Closed-walk bounds for the Γ-matrix Kitaev model on the lonsdaleite lattice, K = (1, 1)

Spins 3/2, each with five anticommuting Hermitian matrices Γ that square to 1, sit on the infinite lonsdaleite lattice (hexagonal diamond). Its 3D cell has four sites (A1 to A4), and A2(−1,0,0) is A2 shifted by (−1,0,0) cells. Each cell's eight bonds form two symmetry classes:
class 1, K₁ = 1: A1–A2, A1–A2(−1,0,0), A1–A2(0,1,0), A3–A4, A3–A4(−1,0,0), A3–A4(0,1,0) (making sheets)
class 2, K₂ = 1: A1–A3, A2–A4(0,0,−1) (making dimers)
A site uses a different Γ for each of its bonds in H = Σ K ΓᵢΓⱼ. Bound the ground-state energy per site, e, without assuming a flux sector.

Bounds are rounded outwards (lower ones down, upper ones up). Gaps come from the printed bounds.

Kitaev's mapping turns H into free Majorana fermions with conserved bond signs uᵢⱼ = −uⱼᵢ = ±1. For the best signs, e = −⟨|ε|⟩/2, averaged over the eigenvalues ε of Mᵢⱼ = iKuᵢⱼ. Row sums show |ε| ≤ 4. The moments μₙ = ⟨εⁿ⟩ count closed walks, and odd loops cancel against their reverses. Let w₁, w₂, w₃ be the mean product of iu around these loops, from −1 (π flux) to 1:
w₁: A1–A2–A1(1,0,0)–A3(1,0,0)–A4–A3, six hexagons a cell
w₂: A1–A2–A1(1,0,0)–A2(1,1,0)–A1(1,1,0)–A2(0,1,0), two hexagons a cell
w₃: A1–A3–A4–A3(1,0,0)–A1(1,0,0)–A2(1,1,0)–A1(1,1,0)–A2(0,1,0), twelve octagons a cell
With ΣK² = 4 at A1,
  μ₂ = 4
  μ₄ = 28
  μ₆ = 232 + 18w₁ + 6w₂
  μ₈ = 2092 + 432w₁ + 144w₂ + 48w₃
  μ₁₀ = 19864 + 7290w₁ + 2430w₂ + 1440w₃ + 480v
where −1 ≤ v ≤ 1 averages the 96 further loops a cell that 10 steps can trace.

Cauchy–Schwarz gives e ≥ −√μ₂/2 ≥ −1.0000. An even polynomial that touches t = |ε| from above at 3/2 and 3 uses more:
  8019 + 6075t² − 432t⁴ + 16t⁶ − 13122t = (2t − 3)²(t − 3)²(99 + 36t + 4t²) ≥ 0.
Averaging gives 13122⟨|ε|⟩ ≤ 23935 + 288w₁ + 96w₂, which is at most 24319, at w₁ = 1 and w₂ = 1. So e ≥ −24319/26244 > −0.9267.

For a trial sector, take u = 1 along each bond as listed, but −1 on A1–A3, A1(0,1,0)–A3(0,1,0), A1(0,2,0)–A2(0,2,0), A3(0,2,0)–A4(−1,2,0), A3(0,2,0)–A4(0,3,0) and A1(0,3,0)–A3(0,3,0), repeated by (2,0,0), (1,2,0) and (0,0,1). Then w₁ = 1, w₂ = 0 and w₃ = 0, and this sector has μ₄ = 28 and μ₆ = 250. Hölder's inequality gives e ≤ −√(μ₂³/μ₄)/2 ≤ −0.7559, and polynomials under |ε| of degree 8, 12 and 32 give −0.8495, −0.8791 and −0.8998. An uncertified band sum is −0.9016.

Any even polynomial above |ε| on [0, 4] bounds e from below once every loop is given its worst flux. A linear program picks one of each degree, and Sturm's theorem checks it. An entry keeps the bound of an earlier polynomial, of the same or a lower degree, where that is higher. The last two columns describe the uncertified optimum, and like the gap they use the loop relations.
degree | loop types | e ≥ | with loop relations | relative gap to −0.8998 | touches at t | w₁, w₂, w₃
2 | 0 | −1.0000 | −1.0000 | 11% | 2.0 | –
4 | 0 | −0.9533 | −0.9533 | 5.9% | 1.7, 4.0 | –
6 | 2 | −0.9257 | −0.9257 | 2.9% | 1.4, 3.2 | 1, 1
8 | 3 | −0.9219 | −0.9174 | 2.0% | 1.3, 2.8, 4.0 | 1, 1, 1
10 | 12 | −0.9199 | −0.9108 | 1.2% | 1.1, 2.4, 3.6 | 1, 1, 1
12 | 34 | −0.9199 | −0.9078 | 0.89% | 1.0, 2.2, 3.3, 4.0 | 1, 1, 1
14 | 185 | −0.9199 | −0.9056 | 0.64% | 0.9, 2.0, 3.0, 3.7 | 1, 0.52, 0.52
Loops of types 1 and 2 merge into one of type 3, whose sign is their product. That relation requires w₁ + w₂ − w₃ ≤ 1. Without the relations, the optimum at degree 8 has w₁ = 1, w₂ = 1 and w₃ = −1, which makes the left side 3.

The best lower bound is the table's entry for degree 14 with loop relations, from a separate polynomial that isn't printed. So −0.9056 ≤ e ≤ −0.8998. At degree 14 with the loop relations, w₁ ≤ 0.22 would force e ≥ −0.8996, so over 61% of those hexagons have zero flux. The 0.0058 between the bounds is too wide for this energy argument to fix the sign of w₂ or w₃.